21 free fermions in a polyomino of 15 squares

· · A B C ·
· D E F G ·
H I J K L M
N O · · · ·

A to O are unit squares. Spinless fermions fill the lowest 21 levels λₙ of the continuum −∇² in their union, which has hard walls. Bound each level and the total energy. Which level is sin πx sin πy?

Bounds are rounded outwards (lower ones down, upper ones up). Gaps and percentages come from the printed bounds.

With area 15, the Li–Yau bound on the sum is 2π×21²/15 ≥ 184.7. Cutting the region into rectangles, and freeing each side that isn't entirely wall, lowers every level. A rectangle's levels are π² times the sum of (half-waves/length)² along x and y:

piece | size | hard on | levels/π²
ABCEFGJKL | 3×3 | bottom, top | 0 + (1/3)² = 1/9; (1/3)² + (1/3)² = 2/9; 0 + (2/3)² = 4/9; (1/3)² + (2/3)² = 5/9; (2/3)² + (1/3)² = 5/9; (2/3)² + (2/3)² = 8/9; 0 + 1 = 1; (1/3)² + 1 = 10/9; 1 + (1/3)² = 10/9; (2/3)² + 1 = 13/9; 1 + (2/3)² = 13/9; 0 + (4/3)² = 16/9; (1/3)² + (4/3)² = 17/9; (4/3)² + (1/3)² = 17/9; too high: 1 + 1 = 2
D | 1×1 | left, top | (1/2)² + (1/2)² = 1/2; too high: (1/2)² + (3/2)² = 5/2
HINO | 2×2 | left, bottom | (1/4)² + (1/4)² = 1/8; (1/4)² + (3/4)² = 5/8; (3/4)² + (1/4)² = 5/8; (3/4)² + (3/4)² = 9/8; (1/4)² + (5/4)² = 13/8; (5/4)² + (1/4)² = 13/8; too high: (3/4)² + (5/4)² = 17/8
M | 1×1 | right, bottom, top | (1/2)² + 1 = 5/4; too high: (3/2)² + 1 = 13/4

Hard partitions raise every level:

piece | size | levels/π²
ABCEFGJKL | 3×3 | (1/3)² + (1/3)² = 2/9; (1/3)² + (2/3)² = 5/9; (2/3)² + (1/3)² = 5/9; (2/3)² + (2/3)² = 8/9; (1/3)² + 1 = 10/9; 1 + (1/3)² = 10/9; (2/3)² + 1 = 13/9; 1 + (2/3)² = 13/9; (1/3)² + (4/3)² = 17/9; (4/3)² + (1/3)² = 17/9; 1 + 1 = 2; (2/3)² + (4/3)² = 20/9; (4/3)² + (2/3)² = 20/9; too high: 1 + (4/3)² = 25/9
D, M | 1×1 | 1 + 1 = 2; too high: 1 + 2² = 5
HINO | 2×2 | (1/2)² + (1/2)² = 1/2; (1/2)² + 1 = 5/4; 1 + (1/2)² = 5/4; 1 + 1 = 2; (1/2)² + (3/2)² = 5/2; (3/2)² + (1/2)² = 5/2; too high: 1 + (3/2)² = 13/4

Crouzeix–Raviart levels μₙ on triangles of diameter at most h give 1/λₙ ≤ 1/μₙ + (0.1893h)² (Liu). This proves λ₂₃ ≥ 24.8, which lets the Lehmann–Goerisch method turn 22 piecewise polynomial Ritz functions into lower bounds. Level by level, there are four lower bounds and two upper ones:

n | ≥ cut | ≥ enclosing 6×4 box | ≥ Liu | ≥ Lehmann | ≤ Ritz | ≤ partitioned
1 | 1.09 | 0.89 | 1.89 | 1.9077 | 1.9078 | 2.20
2 | 1.23 | 1.71 | 3.52 | 3.5594 | 3.5595 | 4.94
3 | 2.19 | 2.74 | 4.78 | 4.8207 | 4.8208 | 5.49
4 | 4.38 | 3.08 | 5.29 | 5.3255 | 5.3256 | 5.49
5 | 4.93 | 3.56 | 6.92 | 6.9693 | 6.9694 | 8.78
6 | 5.48 | 4.93 | 8.14 | 8.2463 | 8.2464 | 10.97
7 | 5.48 | 5.00 | 10.01 | 10.1271 | 10.1272 | 10.97
8 | 6.16 | 5.82 | 10.39 | 10.5038 | 10.5040 | 12.34
9 | 6.16 | 6.64 | 11.54 | 11.7138 | 11.7139 | 12.34
10 | 8.77 | 6.85 | 12.15 | 12.3211 | 12.3213 | 14.26
11 | 9.86 | 7.47 | 12.50 | 12.6438 | 12.6439 | 14.26
12 | 10.96 | 8.01 | 13.20 | 13.3687 | 13.3689 | 18.65
13 | 10.96 | 9.32 | 15.12 | 15.3519 | 15.3521 | 18.65
14 | 11.10 | 9.93 | 16.39 | 16.6522 | 16.6524 | 19.74
15 | 12.33 | 10.14 | 17.13 | 17.4189 | 17.4193 | 19.74
16 | 14.25 | 10.48 | 18.28 | 18.5368 | 18.5381 | 19.74
17 | 14.25 | 10.96 | 19.35 | 19.7391 | 19.7393 | 19.74
18 | 16.03 | 12.33 | 20.02 | 20.4160 | 20.4171 | 21.94
19 | 16.03 | 12.33 | 20.65 | 21.0812 | 21.0832 | 21.94
20 | 17.54 | 12.40 | 21.64 | 22.1294 | 22.1330 | 24.68
21 | 18.64 | 14.05 | 22.37 | 22.8273 | 22.8316 | 24.68

Below, bracketing sums the cut and partitioned columns, and the finer Liu row and the last row sum theirs. The other rows are separate runs. Rows with a polynomial degree use Lehmann–Goerisch and Ritz, on meshes that are plain or graded towards the re-entrant corners. Liu's totals are compared with the last upper bound.

method | size | total ≥ | total ≤ | gap/upper | time
bracketing | 4 and 4 pieces | 197 | 312 | 37% | –
Liu, h = 0.50 | 340 edges | 222.2 | – | 19% | 50 ms
Liu, h = 0.13 | 5680 edges | 271.2 | – | 1.6% | 0.7 s
degree 2 | 101 functions | no bound, as Ritz value 22 is 28.10 | 302.4 | – | 6 ms
degree 3 | 241 functions | 261 | 278 | 6.1% | 30 ms
degree 3, graded | 649 functions | 268.4 | 276.7 | 3.0% | 50 ms
degree 5, graded | 3021 functions | 275.660 | 275.675 | 0.0054% | 0.2 s

The function sin πx sin πy vanishes on every grid line, so 2π² = 19.739… is an exact level. Only the enclosure of λ₁₇ contains it, so it is that level, and simple. It has 15 nodal domains, where Courant's theorem allows 17.